The spectral gap from a supersymmetric partner

(a) On the line let W = x³ − x/2 − 3 and H₋ = −d²/dx² + W² − W′. Bound the gap Δ above its ground state.
(b) As in (a), with W = x³ − 3x/2 − 3.
(c) As in (a), with W = x³ − 2x − 3.

Bounds are rounded outwards (lower ones down, upper ones up). Percentages come from the rounded numbers as printed.

(a) With Q = d/dx + W, H₋ = Q†Q annihilates the normalizable exp(−∫W). QQ† has the same spectrum without that zero, so Δ is the lowest level of H = QQ† = −d²/dx² + V, with V = W² + W′. Here V = x⁶ − x⁴ − 6x³ + 13x²/4 + 3x + 17/2.

The Bakry–Émery bound Δ ≥ inf 2W′ says nothing, as 2W′ = 6x² − 1 gets down to about −1.0.

For real w(x), integrating ‖ψ′ + wψ‖² by parts gives H = A†A + U, with A = d/dx + w and U = V + w′ − w². As A†A ≥ 0, Δ ≥ inf U, and a number lies under U if the difference can be written with no negative term.

With w = ax³, U = (1 − a²)x⁶ − x⁴ − 6x³ + (3a + 13/4)x² + 3x + 17/2, and inf U is largest near a = 0.330. For w = 5x³/12,
  w′ = 5x²/4 and w² = 25x⁶/144
  U = 119x⁶/144 − x⁴ − 6x³ + 9x²/2 + 3x + 17/2
  U − 115/16 = (x − 3/2)²[(119/144)x²(x + 3/2)² + (87/32)(x + 23/58)² + 327/3712] + (39/256)(x − 1)² ≥ 0
so Δ ≥ 115/16 > 7.18.

No orthogonality is needed for an upper bound on the partner. Take ψ = φ = e^(−3(x − 1/2)²/4), so that ψ′/φ = 3/4 − 3x/2. Averaging over the normalized φ², x is Gaussian with mean 1/2 and variance 1/3, so ⟨x⟩ = 1/2, ⟨x²⟩ = 7/12, ⟨x³⟩ = 5/8, ⟨x⁴⟩ = 43/48 and ⟨x⁶⟩ = 1229/576. Then
  kinetic = ⟨9x²/4 − 9x/4 + 9/16⟩ = 21/16 − 9/8 + 9/16 = 3/4
  potential = ⟨x⁶ − x⁴ − 6x³ + 13x²/4 + 3x + 17/2⟩ = 1229/576 − 43/48 − 15/4 + 91/48 + 3/2 + 17/2 = 5405/576
and Δ ≤ 3/4 + 5405/576 = 5837/576 < 10.14.

So 7.18 ≤ Δ ≤ 10.14, a gap of 31% of Δ itself. Numerically (uncertified) Δ ≈ 9.686. On the same scale the lower bound misses it by 26%, and the upper by 4.7%.

(b) Here V = x⁶ − 3x⁴ − 6x³ + 21x²/4 + 9x + 15/2.

The Bakry–Émery bound Δ ≥ inf 2W′ says nothing, as 2W′ = 6x² − 3 gets down to about −3.0.

With w = kx³ + bx² + ax, U = (1 − k²)x⁶ − 2bkx⁵ − (2ak + b² + 3)x⁴ − (2ab + 6)x³ + (−a² + 3k + 21/4)x² + (2b + 9)x + a + 15/2, and inf U is largest near a = 0.669, b = −1.17 and k = 0.314. For w = x³/3 − x² + 2x/3,
  w′ = x² − 2x + 2/3 and w² = x⁶/9 − 2x⁵/3 + 13x⁴/9 − 4x³/3 + 4x²/9
  U = 8x⁶/9 + 2x⁵/3 − 40x⁴/9 − 14x³/3 + 209x²/36 + 7x + 49/6
  U − 1283/200 = (x + 1/2)²[(8/9)(x² − x/8 − 21/8)² + (5/24)(x − 9/5)² + 11/480] + (25/96)(x + 21/50)² ≥ 0
so Δ ≥ 1283/200 > 6.41.

Take ψ = φ = e^(−5(x + 1/2)²/3), so that ψ′/φ = −10x/3 − 5/3. Averaging over the normalized φ², x is Gaussian with mean −1/2 and variance 3/20, so ⟨x⟩ = −1/2, ⟨x²⟩ = 2/5, ⟨x³⟩ = −7/20, ⟨x⁴⟩ = 71/200 and ⟨x⁶⟩ = 23/50. Then
  kinetic = ⟨100x²/9 + 100x/9 + 25/9⟩ = 40/9 − 50/9 + 25/9 = 5/3
  potential = ⟨x⁶ − 3x⁴ − 6x³ + 21x²/4 + 9x + 15/2⟩ = 23/50 − 213/200 + 21/10 + 21/10 − 9/2 + 15/2 = 1319/200
and Δ ≤ 5/3 + 1319/200 = 4957/600 < 8.27.

So 6.41 ≤ Δ ≤ 8.27, a gap of 23% of Δ itself. Numerically (uncertified) Δ ≈ 8.161. On the same scale the lower bound misses it by 21%, and the upper by 1.3%.

(c) Here V = x⁶ − 4x⁴ − 6x³ + 7x² + 12x + 7.

The Bakry–Émery bound Δ ≥ inf 2W′ says nothing, as 2W′ = 6x² − 4 gets down to about −4.0.

With w = ax, U = x⁶ − 4x⁴ − 6x³ + (7 − a²)x² + 12x + a + 7, and inf U is largest near a = 1.09. For w = x,
  w′ = 1 and w² = x²
  U = x⁶ − 4x⁴ − 6x³ + 6x² + 12x + 8
  U − 187/50 = x⁶ − 4x⁴ − 6x³ + 6x² + 12x + 213/50 = (x + 2/3)²[(x² − 2x/3 − 13/6)² + (11/9)(x − 64/33)² + 617/8316] + (200/693)(x + 523/900)² ≥ 0
so Δ ≥ 187/50 = 3.74.

Take ψ = φ = e^(−3(x + 1/2)²/2), so that ψ′/φ = −3x − 3/2. Averaging over the normalized φ², x is Gaussian with mean −1/2 and variance 1/6, so ⟨x⟩ = −1/2, ⟨x²⟩ = 5/12, ⟨x³⟩ = −3/8, ⟨x⁴⟩ = 19/48 and ⟨x⁶⟩ = 319/576. Then
  kinetic = ⟨9x² + 9x + 9/4⟩ = 15/4 − 9/2 + 9/4 = 3/2
  potential = ⟨x⁶ − 4x⁴ − 6x³ + 7x² + 12x + 7⟩ = 319/576 − 19/12 + 9/4 + 35/12 − 6 + 7 = 2959/576
and Δ ≤ 3/2 + 2959/576 = 3823/576 < 6.64.

So 3.74 ≤ Δ ≤ 6.64, a gap of 44% of Δ itself. Numerically (uncertified) Δ ≈ 6.554. On the same scale the lower bound misses it by 43%, and the upper by 1.3%.